Spectral gap of wires joined as a cube

The wires are CD of length 1; AE, BC, BH, DF, EF, EH, GH of length 2; AB, AD, CG, FG of length 3. The Hamiltonian is −d²/dx², with ψ continuous and outgoing slopes that add up to zero at each vertex, so λ₁ = 0. Bound the gap λ₂. Does deleting a wire raise it or lower it?

Bounds are rounded outwards (lower ones down, upper ones up). Percentages and ratios come from the printed bounds.

No single cut disconnects the graph, so rearrangement compares it with a ring of the same length 27: λ₂ ≥ 4π²/729 ≥ 0.0541.

From above, take ψ linear on each wire, with A = 9, B = 4, C = −1, D = 1, E = 2, F = −4, G = −9, H = −2.

wire | ℓ | ∫ψ′² | ∫ψ | ∫ψ²
AB | 3 | 25/3 | 39/2 | 133
AD | 3 | 64/3 | 15 | 91
AE | 2 | 49/2 | 11 | 206/3
BC | 2 | 25/2 | 3 | 26/3
BH | 2 | 18 | 2 | 8
CD | 1 | 4 | 0 | 1/3
CG | 3 | 64/3 | −15 | 91
DF | 2 | 25/2 | −3 | 26/3
EF | 2 | 18 | −2 | 8
EH | 2 | 8 | 0 | 8/3
FG | 3 | 25/3 | −39/2 | 133
GH | 2 | 49/2 | −11 | 206/3
all | 27 | 544/3 | 0 | 1865/3

Its mean is zero, so λ₂ ≤ (544/3)/(1865/3) = 544/1865 ≤ 0.2917.

On all such functions, ∫ψ′² − 0.27∫ψ² has the diagonal (0.4467, 0.7033, 1.293, 1.293, 0.96, 0.7033, 0.4467, 0.96) and the off-diagonals −1.045 for ℓ = 1, −0.59 for ℓ = 2 and −0.4683 for ℓ = 3. Of its pivots 0.447, 0.212, −0.346, 16.4, 0.933, 0.623, 0.186, 0.621, one is negative, so these functions' gap exceeds 0.27. The rest of a general ψ vanishes at the vertices, adds its energy without a cross term, and costs at least π²/9. By Cauchy–Schwarz, 1/λ₂ ≤ 1/0.27 + 9/π², so λ₂ ≥ 0.2166. Dividing the wires into equal elements, the same two arguments give:

length | nodes | lower | upper | width/upper | time
1 | 23 | 0.2461 | 0.2525 | 2.5% | 2 ms
1/2 | 50 | 0.2470 | 0.2487 | 0.68% | 3 ms
1/4 | 104 | 0.24726 | 0.24766 | 0.16% | 10 ms
1/8 | 212 | 0.247319 | 0.247417 | 0.040% | 30 ms

On a wire of length ℓ, a solution of energy k² is fixed by its end values, which allows an exact count. The number of levels below k² is Σ⌊kℓ/π⌋ plus the number of negative Gaussian pivots of the vertex matrix with diagonal Σ cot kℓ and off-diagonals −1/sin kℓ.

Here every kℓ is below π, so only the pivots count.

k | pivots, A to H | count
0.49732 | 0.808, 0.133, −8.16, 11.3, 1.86, 1.10, 0.058, 0.0050 | 1
0.49733 | 0.808, 0.132, −8.18, 11.3, 1.86, 1.10, 0.058, −0.00044 | 2

The count alone gives 0.2473271 ≤ λ₂ ≤ 0.2473372, and its lower bound is 4.6 times the first one.

Deleting a wire removes both a connection and some length. The same count is repeated for each wire.

deleted | trial ψ at its vertices | new λ₂ ≥ | new λ₂ ≤ | change of midpoint
AD | 9, 1 | 0.21343 | 0.21344 | −14%
CG | −1, −9 | 0.21343 | 0.21344 | −14%
AE | 9, 2 | 0.17341 | 0.17342 | −30%
GH | −9, −2 | 0.17341 | 0.17342 | −30%
BH | 4, −2 | 0.18314 | 0.18315 | −26%
EF | 2, −4 | 0.18314 | 0.18315 | −26%
AB | 9, 4 | 0.23126 | 0.23127 | −6.5%
BC | 4, −1 | 0.18816 | 0.18817 | −24%
DF | 1, −4 | 0.18816 | 0.18817 | −24%
FG | −4, −9 | 0.23126 | 0.23127 | −6.5%
EH | 2, −2 | 0.19622 | 0.19623 | −21%
CD | −1, 1 | 0.15871 | 0.15872 | −36%

Among these, the largest fall is 36%, for CD.